Moment bounds for a square of two-orbital ions with five electrons

The cluster has eight orbitals and five electrons, with model parameters in eV:
- ions A, B, C and D: orbitals a and b at ε = 0, with b raised by 0.5; U = 2, J = 0.3
Each atom has Σ εᵢnᵢ + U Σ nᵢ↑nᵢ↓, plus Kanamori's (U − 5J/2)nᵢnⱼ − 2J Sᵢ·Sⱼ + J(c†ᵢ↑c†ᵢ↓cⱼ↓cⱼ↑ + h.c.) for each pair of its orbitals. The hopping −t Σσ (c†ᵢσ cⱼσ + h.c.) has t = 0.2 for A(a)–B(a), B(a)–C(a), C(a)–D(a) and A(a)–D(a); t = 0.05 for A(b)–B(b), B(b)–C(b), C(b)–D(b) and A(b)–D(b).

E(S) is this finite model's lowest energy with total spin S, measured from 1.6 eV, the rounded minimum without hopping. Do high-degree operators on single atoms or bilinears between atoms give the better lower bound?

Bounds are rounded outwards (lower ones down, upper ones up, after a tiny safety margin that can shift even round values). Gaps and percentages come from the printed numbers, and those marked ≤ are rounded up.

Writing n(s) for n electrons with spin s, the interacting atoms have these lowest energies at and near their fillings:
- A, B, C and D: 0(0) at 0; 1(1/2) at 0; 2(0) at 1.917; 2(1) at 1.6; 3(1/2) at 5

Without hopping, a lowest state has 1(1/2) on A, 1(1/2) on B, 1(1/2) on C and 2(1) on D, at 1.6. With it, numerical eigenvectors give E(1/2) ≤ −0.3053, E(3/2) ≤ −0.2634 and E(5/2) ≤ −0.0999. For certified lower bounds we minimize ⟨H⟩ over symmetric moments that make ⟨X†Y⟩ positive semidefinite for X and Y in one list for the whole cluster, in a state annihilated by Σnᵢ − 5, by the total Sᶻ − S and S⁺, and by operators that lead to an impossible sector. The list always has 1, c, c† and the bilinears within each atom.

One route adds the bilinears between atoms, which gives the D, Q and G conditions. The other makes each interacting atom's density matrix positive, and adds the spin-½ parts of its cubic operators c†cc and quintic ones c†c†ccc, with adjoints, in which just one orbital, a hopping one, appears an odd number of times. For example, with A's orbitals numbered in order, the commutator of c₁↑ with that atom's energy is 2n₁↓c₁↑ + 1.1n₂↑c₁↑ + 1.4n₂↓c₁↑ − 0.3S⁻₂c₁↓ + 0.3c†₁↓c₂↓c₂↑. Spin dressing adds Sᶻc↑ + S⁻c↓, with an ion's spin and another atom's hopping electron.

constraints | moments for each S | seconds | E(1/2) ≥ | E(3/2) ≥ | E(5/2) ≥ | gap/|E(1/2)|
atomic density matrices | 85, 85, 85 | 0.4 | −0.901 | −0.901 | −0.1001 | 195%
those + cubic | 197, 197, 197 | 0.8 | −0.497 | −0.387 | −0.1001 | 63%
those + cubic + quintic | 437, 437, 437 | 2.6 | −0.427 | −0.3459 | −0.1001 | 40%
DQG | 260, 260, 260 | 1.4 | −0.539 | −0.436 | −0.1001 | 77%
DQG + atomic density matrices | 265, 265, 265 | 1.4 | −0.431 | −0.3588 | −0.1001 | 41%
both routes | 585, 585, 585 | 4.6 | −0.3654 | −0.2983 | −0.1001 | 20%
both + spin dressing | 773, 773, 773 | 9.2 | −0.3322 | −0.2794 | −0.1001 | 8.8%

For the doublet, which hopping takes down to −0.305 eV, DQG leaves 1.9 times the gap that the atomic route does. The trial states put the quartet 41.9 meV above the doublet, and the table proves at least 25.9 meV. These are some uncertified optimal moments for S = 1/2, each rounded on its own, where a hop is Σσ (c†c + h.c.).

mean of | first row | with cubic | DQG | last row | trial state, symmetrized
electrons in A(a) | 1.000 | 0.997 | 1.104 | 1.000 | 0.999
electrons in A(b) | 0.250 | 0.253 | 0.146 | 0.250 | 0.251
spin squared on A | 1.062 | 0.946 | 0.798 | 0.971 | 0.988
hop A(a)–B(a) | 1.000 | 0.739 | 0.534 | 0.586 | 0.539
hop A(b)–B(b) | 0.500 | 0.499 | 0.135 | 0.398 | 0.387
spin product of A and B | −0.256 | −0.254 | −0.378 | −0.497 | −0.526

Scaling every hopping changes the comparison as follows.

S | factor | E(S) ≤ | with cubic | gap | DQG | gap
1/2 | 0.25 | −0.0318 | −0.0624 | 96% | −0.298 | 837%
1/2 | 0.5 | −0.0956 | −0.1806 | 89% | −0.352 | 268%
1/2 | 2 | −0.9235 | −1.242 | 34% | −1.106 | 20%
1/2 | 4 | −2.4622 | −2.932 | 19% | −2.589 | 5.1%
3/2 | 0.25 | −0.0310 | −0.0493 | 59% | −0.272 | 777%
3/2 | 0.5 | −0.0846 | −0.1411 | 67% | −0.304 | 259%
3/2 | 2 | −0.8509 | −1.017 | 20% | −0.961 | 13%
3/2 | 4 | −2.4001 | −2.572 | 7.2% | −2.4479 | 2.0%
5/2 | 0.25 | −0.024999 | −0.025004 | ≤0.03% | −0.025001 | ≤0.01%
5/2 | 0.5 | −0.049999 | −0.050008 | ≤0.02% | −0.050001 | ≤0.01%
5/2 | 2 | −0.19999 | −0.2998 | 50% | −0.20001 | ≤0.02%
5/2 | 4 | −1.0639 | −1.1271 | 5.9% | −1.0797 | 1.5%